A Landau-level droplet of four spin-polarized fermions at L = 18 with Gaussian repulsion: bounds from smaller clusters

Four spin-polarized fermions in the plane are restricted to one Landau level, with orbitals of angular momentum 0, 1, 2, … and total angular momentum L = 18, which leaves 34 states. A pair of relative angular momentum m (odd) has the energy V_m = (1/2)^m, as for a Gaussian potential in the lowest level. Bound the least interaction energy E.

Bounds are rounded outwards (lower ones down, upper ones up), the certificate's constant down, and the first term of each S(x) up. Gaps come from the printed numbers.

The energy is Σ V_m n_m, where n_m ≥ 0 is the mean number of pairs with that m, so conditions on the n_m bound it from below. The m of the 6 pairs sum to 4/2 times the part of L that isn't in the centre of mass, so Σ m n_m ≤ 4·18/2 = 36, a mean m ≤ 6. The optimum, on the convex hull of V_m, is n₅ = 3 and n₇ = 3, with V₅ = 1/32 and V₇ = 1/128, so E ≥ 3·(1/32) + 3·(1/128) → 0.11.

The guiding-centre structure factor at wave number √x is a mean square. Averaged over directions, that says S(x) = 2 exp(x/2) + Σ n_m L_m(x) ≥ 0, with Laguerre's L_m. With the first term rounded up, that optimum has S(0.6) ≈ 2.7 + 3·(−0.534) + 3·(−0.504) ≈ −0.4. Imposing it at 19 points up to x = 5 gives 0.17, at n₃ ≈ 0.120, n₅ ≈ 5.10 and n₁₃ ≈ 0.780 (rounded afterwards). The rounded certificate is V_m ≥ 0.2522 − 0.02064 m + 0.2208 L_m(0.6) for m = 1, 3, …, 17, so E ≥ 6·0.2522 − 0.02064·36 − 0.2208·2.7 ≥ 0.17.

Clusters give another bound. Let e_k(M) be the least energy of k particles with angular momentum M. Any k of the four have the same energy per pair as the whole, and a mean internal M ≤ 18(k − 1)/3, so the lower convex hull of e_k over all M ≤ 18 bounds that energy. Only M near the mean are listed, but the hull also takes in the others, bounded by diagonalization or by the hull for k − 1.
k = 3, mean M ≤ 12: for M = 7 to 17, e₃ ≥ 0.5332, 0.531, 0.2111, 0.2111, 0.2111, 0.0885, 0.0885, 0.0885, 0.0354, 0.0354, 0.0354. The hull rests on M = 12, so E ≥ (6/3)·0.0885 ≥ 0.17.

From above, the best single configuration, in the orbitals 3, 4, 5, 6, has n₁, n₃, …, n₁₅ ≈ 0.88, 1.05, 1.08, 1.34, 1.19, 0.45, 0, 0 and, from all its unrounded n_m, E ≤ 0.63. Diagonalization gives 0.03, 1.97, 1.65, 0.92, 0.62, 0.48, 0.27, 0.07 and E ≤ 0.32.
bound | largest matrix | E ≥ | gap/0.32 | time
pairs | 1 | 0.11 | 66% | –
pairs and S(x) | 1 | 0.17 | 47% | 2 ms
k = 3 | 24 | 0.17 | 47% | 20 ms

For L = 15 to 20, the best of these methods, rerun at each L, put E in [0.34, 0.62], [0.28, 0.61], [0.23, 0.60], [0.17, 0.32], [0.15, 0.32], [0.12, 0.32].